Cluster expansion of a lattice gas on the triangular lattice: how to share the energy among clusters

The infinite triangular lattice consists of the integer points (x, y), with metric R² = x² + xy + y². Each site has an occupation n = 0 or 1, and H = Σ V nᵢnⱼ + Σ W nᵢnⱼnₖ + Σ Y nᵢnⱼnₖnₗ − Σ μ nᵢ, counting each pair once, with couplings labelled by symmetry class. W₁ acts on every image of the equilateral triangle (0,0), (1,0), (0,1) (2 per site). W₂ acts on every image of the triangle (0,0), (1,0), (1,1) (6 per site). W₃ acts on every image of the straight row (0,0), (1,0), (2,0) (3 per site). Y acts on every image of the rhombus (0,0), (1,0), (0,1), (1,1) (3 per site).

class | R² | example | pairs per site
1 | 1 | (0,0) to (1,0) | 3
2 | 3 | (0,0) to (1,1) | 3

Bound the ground-state energy per site, E₀, for (V₁, V₂, W₁, W₂, W₃, Y, μ) = (6, 2, 1, 1, 1, −1, 43), (4, 1, 1, −1, 1, 1, 9) and (10, 1, −4, 1, −1, −2, 14).

Lower bounds given as decimals are rounded down. Gaps come from the printed bounds.

With spatial averages θ = ⟨n⟩, P = ⟨nᵢnⱼ⟩, T = ⟨nᵢnⱼnₖ⟩ and U = ⟨nᵢnⱼnₖnₗ⟩, the energy per site is E = 3V₁P₁ + 3V₂P₂ + 2W₁T₁ + 6W₂T₂ + 3W₃T₃ + 3YU − μθ. If a cluster's energy ε averages to E over its symmetry images, then E₀ ≥ min ε. Equal shares divide each coefficient by the number of such terms in the cluster. Optimized shares, from a linear program, move weight between terms that are congruent under the lattice's symmetries. Consistent marginals also allow differences of congruent products that are not in H, which average to zero too. Every bound is checked exactly on all states. The clusters need not be nested, and a site's letter also stands for its value.

sites | cluster | terms in θ, P₁, P₂, T₁, T₂, T₃, U | states up to symmetry
7 | a (1,0), b (2,0), c (0,1), d (1,1), e (2,1), f (0,2), g (1,2) | 7, 12, 6, 6, 12, 3, 6 | 26
8 | a (1,−1), b (0,0), c (1,0), d (2,0), e (−1,1), f (0,1), g (1,1), k (0,2) | 8, 13, 7, 6, 12, 6, 5 | 84
10 | a (1,−1), b (2,−1), c (0,0), d (1,0), e (2,0), f (0,1), g (1,1), k (2,1), l (0,2), m (1,2) | 10, 19, 11, 10, 22, 8, 11 | 312
13 | a (2,−1), b (0,0), c (1,0), d (2,0), e (3,0), f (0,1), g (1,1), k (2,1), l (−1,2), m (0,2), o (1,2), p (2,2), r (0,3) | 13, 24, 18, 12, 30, 15, 12 | 828

The 7-site cluster can be checked by hand. The table below lists its states up to symmetry, with their sums of the terms in θ, P₁, P₂, T₁, T₂, T₃, U, and their energies.
For (6, 2, 1, 1, 1, −1, 43), equal shares for (θ, P₁, P₂, T₁, T₂, T₃, U) are (−43/7, 3/2, 1, 1/3, 1/2, 1, −1/2), which gives ε₁ ≥ −137/7. Adding (83/140)(a + b + c + e + f + g) − (249/70)d − (19/60)(abc + abe + acf + beg + cfg + efg) + (19/60)(ade + adf + bcd + bdg + cdg + def), which averages to 0, gives ε₁′ ≥ −86/5.
For (4, 1, 1, −1, 1, 1, 9), equal shares are (−9/7, 1, 1/2, 1/3, −1/2, 1, 1/2), which gives ε₂ ≥ −18/7. Adding (9/56)(a + b + c + e + f + g) − (27/28)d − (1/8)(ab + ac + be + cf + eg + fg) + (1/8)(ad + bd + cd + de + df + dg), which averages to 0, gives ε₂′ ≥ −9/4.
For (10, 1, −4, 1, −1, −2, 14), equal shares are (−2, 5/2, 1/2, −4/3, 1/2, −1, −1), which gives ε₃ ≥ −9/2. Adding (5/18)(a + b + c + e + f + g) − (5/3)d, which averages to 0, gives ε₃′ ≥ −11/3.

abcdefg | sums of its terms | 42ε₁ | 60ε₁′ | 42ε₂ | 24ε₂′ | 6ε₃ | 18ε₃′
0000000 | 0, 0, 0, 0, 0, 0, 0 | 0 | 0 | 0 | 0 | 0 | 0
0000001 | 1, 0, 0, 0, 0, 0, 0 | −258 | −333 | −54 | −27 | −12 | −31
0000011 | 2, 1, 0, 0, 0, 0, 0 | −453 | −576 | −66 | −33 | −9 | −17
0000110 | 2, 0, 1, 0, 0, 0, 0 | −474 | −606 | −87 | −42 | −21 | −53
0000111 | 3, 2, 1, 0, 1, 0, 0 | −585 | −748 | −78 | −39 | 0 | 15
0001000 | 1, 0, 0, 0, 0, 0, 0 | −258 | −582 | −54 | −54 | −12 | −66
0001001 | 2, 1, 0, 0, 0, 0, 0 | −453 | −825 | −66 | −54 | −9 | −52
0001011 | 3, 3, 0, 1, 0, 0, 0 | −571 | −958 | −22 | −25 | 1 | −17
0001110 | 3, 2, 1, 0, 1, 0, 0 | −585 | −959 | −78 | −54 | 0 | −20
0001111 | 4, 5, 1, 2, 2, 0, 1 | −626 | −1001 | 22 | 4 | 14 | 27
0010100 | 2, 0, 0, 0, 0, 0, 0 | −516 | −666 | −108 | −54 | −24 | −62
0010101 | 3, 1, 1, 0, 0, 0, 0 | −669 | −849 | −99 | −48 | −18 | −39
0010111 | 4, 3, 2, 0, 2, 0, 0 | −717 | −920 | −90 | −45 | 9 | 47
0011100 | 3, 2, 0, 0, 0, 1, 0 | −606 | −1008 | −36 | −30 | −12 | −56
0011101 | 4, 4, 1, 1, 1, 1, 0 | −661 | −1032 | 8 | −1 | 4 | −3
0011111 | 5, 7, 2, 3, 4, 1, 2 | −639 | −984 | 108 | 57 | 21 | 53
0110001 | 3, 0, 3, 0, 0, 0, 0 | −648 | −819 | −99 | −45 | −27 | −66
0110011 | 4, 2, 3, 0, 1, 0, 0 | −759 | −961 | −90 | −42 | −6 | 2
0110110 | 4, 2, 2, 0, 0, 0, 0 | −822 | −1032 | −90 | −42 | −12 | −16
0110111 | 5, 4, 4, 0, 3, 0, 0 | −807 | −1032 | −81 | −39 | 21 | 88
0111001 | 4, 3, 3, 0, 3, 0, 0 | −654 | −984 | −90 | −54 | 15 | 30
0111011 | 5, 6, 3, 2, 4, 1, 1 | −653 | −966 | 52 | 28 | 23 | 59
0111110 | 5, 6, 2, 2, 2, 2, 0 | −674 | −996 | 94 | 52 | 14 | 32
0111111 | 6, 9, 4, 4, 7, 2, 3 | −589 | −858 | 194 | 110 | 34 | 97
1110111 | 6, 6, 6, 0, 6, 0, 0 | −792 | −1032 | −72 | −36 | 54 | 192
1111111 | 7, 12, 6, 6, 12, 3, 6 | −462 | −660 | 336 | 192 | 48 | 144

For (6, 2, 1, 1, 1, −1, 43), take vacancies only where 4x − y ≡ 0, 1, 3, 8 mod 10 (10-site cell). Its moments (θ, P₁, P₂, T₁, T₂, T₃, U) are (3/5, 3/10, 3/10, 1/10, 1/10, 1/5, 0), so E₀ ≤ −86/5. The table gives a lowest state of each cluster under equal shares, and its lower bounds. Gaps, in brackets, are relative to the ordering energy (a uniformly random configuration’s energy minus this one’s), −229/16 + 86/5 = 231/80. An entry “same” repeats the bound to its left.

sites | lowest state | equal | optimized | marginals
7 | 0110110 | −137/7 (82%) | −86/5 | same
8 | 11011011 | −23.141 (206%) | −551/32 (0.65%) | −86/5
10 | 1110010111 | −20.769 (124%) | −86/5 | same
13 | 1101110010111 | −2817/130 (155%) | −86/5 | same

So E₀ = −86/5. On 7 sites equal shares pick 0110110, which, averaged over the cluster's symmetries, gives ⟨d⟩ = 0 but ⟨a⟩ = 2/3, although these are congruent.

For (4, 1, 1, −1, 1, 1, 9), take particles only at (0,0), with periods (2,0), (0,2) (4-site 2×2 cell). Its moments are (1/4, 0, 0, 0, 0, 0, 0), so E₀ ≤ −9/4. Gaps, in brackets, are relative to the ordering energy, −11/16 + 9/4 = 25/16. Consistent marginals gain nothing over optimized shares on these clusters.

sites | lowest state | equal | optimized
7 | 0010100 | −18/7 (21%) | −9/4
8 | 10011001 | −51/14 (89%) | −9/4
10 | 0110000110 | −168/55 (51%) | −9/4
13 | 1100100010011 | −41/13 (58%) | −9/4

So E₀ = −9/4.

For (10, 1, −4, 1, −1, −2, 14), take particles only where x − y ≡ 0 mod 3 (3-site √3×√3 cell). Its moments are (1/3, 0, 1/3, 0, 0, 0, 0), so E₀ ≤ −11/3. Gaps, in brackets, are relative to the ordering energy, 1/4 + 11/3 = 47/12. Consistent marginals gain nothing over optimized shares on these clusters.

sites | lowest state | equal | optimized
7 | 0110001 | −9/2 (21%) | −11/3
8 | 10011001 | −43/7 (63%) | −11/3
10 | 0110000110 | −278/55 (35%) | −11/3
13 | 1100101010011 | −72/13 (48%) | −11/3

So E₀ = −11/3.

The linear programs for the two largest clusters took 0.2 s on 10 sites and 0.5 s on 13 sites.